The hyperfine ground state of a vacancy with 18 nuclei

A spin 1/2, S₁, has H = Σ A S₁·I (model values, MHz) with 3 × ¹¹B (I = 3/2, A = 30), 6 × ¹¹B (I = 3/2, A = 20), 3 × ¹¹B (I = 3/2, A = 6) and 6 × ¹⁴N (I = 1, A = 3). Bound the lowest energy E₀.

Bounds are rounded outwards (lower ones down, upper ones up), term by term in the sums for δ. Errors come from the printed bounds.

E₀ is at least the sum of the minima of H's parts, and for spins a ≤ b a dot product lies between −a(b+1) and ab. Nucleus by nucleus, E₀ ≥ −3×30×(1/2)×(3/2 + 1) − 6×20×(1/2)×(3/2 + 1) − 3×6×(1/2)×(3/2 + 1) − 6×3×(1/2)×(1 + 1) = −303.

Call the groups' total spins S₂ to S₅. A star of bonds has no sign problem, so by Perron–Frobenius the ground state has each at its largest size, K = 3×3/2 = 9/2 for S₂, 6×3/2 = 9 for S₃, 3×3/2 = 9/2 for S₄ and 6×1 = 6 for S₅. Lieb–Mattis gives its total spin, S = |9/2 + 9 + 9/2 + 6 − 1/2| = 47/2. The collinear state gives E₀ ≤ −(1/2)×(30×9/2 + 20×9 + 6×9/2 + 3×6) = −180, and group by group E₀ ≥ −30×(1/2)×(9/2 + 1) − 20×(1/2)×(9 + 1) − 6×(1/2)×(9/2 + 1) − 3×(1/2)×(6 + 1) = −209.5.

Slice the couplings into nested layers, each with one coupling to a sum of spins S(…):
  10 S₁·S₂ ≥ −10×(1/2)×(9/2 + 1) = −27.5
  14 S₁·S(2,3) ≥ −14×(1/2)×(27/2 + 1) = −101.5
  3 S₁·S(2,3,4) ≥ −3×(1/2)×(18 + 1) = −28.5
  3 S₁·S(2,3,4,5) ≥ −3×(1/2)×(24 + 1) = −37.5
So E₀ ≥ −195.

For spin 1/2 and A > 0 the ground state has every group up and the central spin down, mixed with single flip-flops. Its energy is −ΣAK/2 − δ, where the secular equation reads δ = Σ A²K/(2ΣAK + 2δ − A). Here 2ΣAK = 720 and A²K = 30²×9/2 = 4050, 20²×9 = 3600, 6²×9/2 = 162, 3²×6 = 54. The right side falls with δ, so upper and lower bounds alternate, starting from half the largest A:
  δ ≤ 15 gives δ ≥ 4050/720 + 3600/730 + 162/744 + 54/747 ≥ 5.62 + 4.93 + 0.21 + 0.07 = 10.83
  δ ≥ 10.83 gives δ ≤ 4050/711.66 + 3600/721.66 + 162/735.66 + 54/738.66 ≤ 5.7 + 4.99 + 0.23 + 0.08 = 11
  δ ≤ 11 gives δ ≥ 4050/712 + 3600/722 + 162/736 + 54/739 ≥ 5.688 + 4.986 + 0.22 + 0.073 = 10.967
  δ ≥ 10.967 gives δ ≤ 4050/711.934 + 3600/721.934 + 162/735.934 + 54/738.934 ≤ 5.689 + 4.987 + 0.221 + 0.074 = 10.971
So E₀ ≥ −(720/4 + 10.971) = −190.971, and E₀ ≤ −190.967.

From above, couple spins of sizes a and b to c (a ⊗ b → c), step by step. In a coupled state Sᵢ acts as gᵢS(X) (projection theorem), with g = 1 at first. Joining X to Y adds the energy G times the product S(X)·S(Y), where G = Σ A gᵢgⱼ over the bonds between them:
  Align S(2,3) to 27/2: g = 1/3 for spin 9/2 and 2/3 for spin 9.
  Align S(4,5) to 21/2: g = 3/7 for spin 9/2 and 4/7 for spin 6.
  S₁ with S(2,3), 1/2 ⊗ 27/2 → 13: product (182 − 0.75 − 195.75)/2 = −7.25, G = 30×(1/3) + 20×(2/3) = 70/3, energy −1015/6; g scales by (0.75 − 7.25)/182 = −1/28 and 29/28.
  S(1,2,3) with S(4,5), 13 ⊗ 21/2 → 47/2: product (575.75 − 182 − 120.75)/2 = 136.5, G = 6×(−1/28)×(3/7) + 3×(−1/28)×(4/7) = −15/98, energy −585/28.
So E₀ ≤ −1015/6 − 585/28 = −15965/84, with S = 47/2.

Diagonalizing 5 states certifies −190.9685 ≤ E₀ ≤ −190.9684 MHz. Measured from the upper end, and relative to the 10.9684 that it gains below the collinear state, the errors are 1021% for nuclei, 169% for groups, 37% for layers, 0.024% for δ's lower bound on E₀ and 8.3% for the coupled state. At total Sᶻ = 47/2, ⟨Sᶻ⟩ ≈ −0.470 for S₁, 4.484 for S₂, 8.987 for S₃, 4.499 for S₄ and 6.000 for S₅.